Envelope bounds from Coulomb and oscillator tangents

A particle in three dimensions has H = −∇² + V with V = −2/√r (ħ²/2m = 1). E(n, ℓ) is the level with n radial nodes and angular momentum ℓ. Enclose E(0, 4), E(1, 2) and E(2, 1).

Bounds are rounded outwards (lower ones down, upper ones up). Percentage gaps come from the rounded numbers as printed.

Here V′ = 1/r^(3/2), and
  (r²V′)′ = 1/(2√r) ≥ 0
  (V′/r)′ = −5/(2r^(7/2)) ≤ 0
So V is convex in −1/r and concave in r². It lies above each tangent A − Z/r, with levels A − Z²/(2n + 2ℓ + 2)², and below each tangent B + ω²r², with levels B + ω(4n + 2ℓ + 3).

E(0, 4). The best Coulomb contact solves r³V′ = 50, near r = 13.6. At r = 121/9, Z = r²V′ = 11/3 and A = V + rV′ = −3/11, so E ≥ −3/11 − (11/30)² = −4031/9900 > −0.408. For the oscillator r³V′ = 121/2 near 15.4. At r = 16, ω² = V′/(2r) = 1/2048 and B = V − rV′/2 = −5/8, so E ≤ −5/8 + 11√(1/2048) = 11√2/64 − 5/8 < −0.381.

E(1, 2). The best Coulomb contact solves r³V′ = 32, near r = 10.1. At r = 9, Z = r²V′ = 3 and A = V + rV′ = −1/3, so E ≥ −1/3 − (3/8)² = −91/192 > −0.474. For the oscillator r³V′ = 121/2 near 15.4. At r = 16, ω² = V′/(2r) = 1/2048 and B = V − rV′/2 = −5/8, so E ≤ −5/8 + 11√(1/2048) = 11√2/64 − 5/8 < −0.381.

E(2, 1). The best Coulomb contact solves r³V′ = 32, near r = 10.1. At r = 9, Z = r²V′ = 3 and A = V + rV′ = −1/3, so E ≥ −1/3 − (3/8)² = −91/192 > −0.474. For the oscillator r³V′ = 169/2 near 19.3. At r = 16, ω² = V′/(2r) = 1/2048 and B = V − rV′/2 = −5/8, so E ≤ −5/8 + 13√(1/2048) = 13√2/64 − 5/8 < −0.337.

The bounds, and their gap as a share of the state's kinetic energy, are
level | lower | upper | numerical (uncertified) | kinetic energy (uncertified) | gap
E(0, 4) | −0.408 | −0.381 | −0.4011 | 0.134 | 20%
E(1, 2) | −0.474 | −0.381 | −0.4456 | 0.149 | 62%
E(2, 1) | −0.474 | −0.337 | −0.4269 | 0.142 | 96%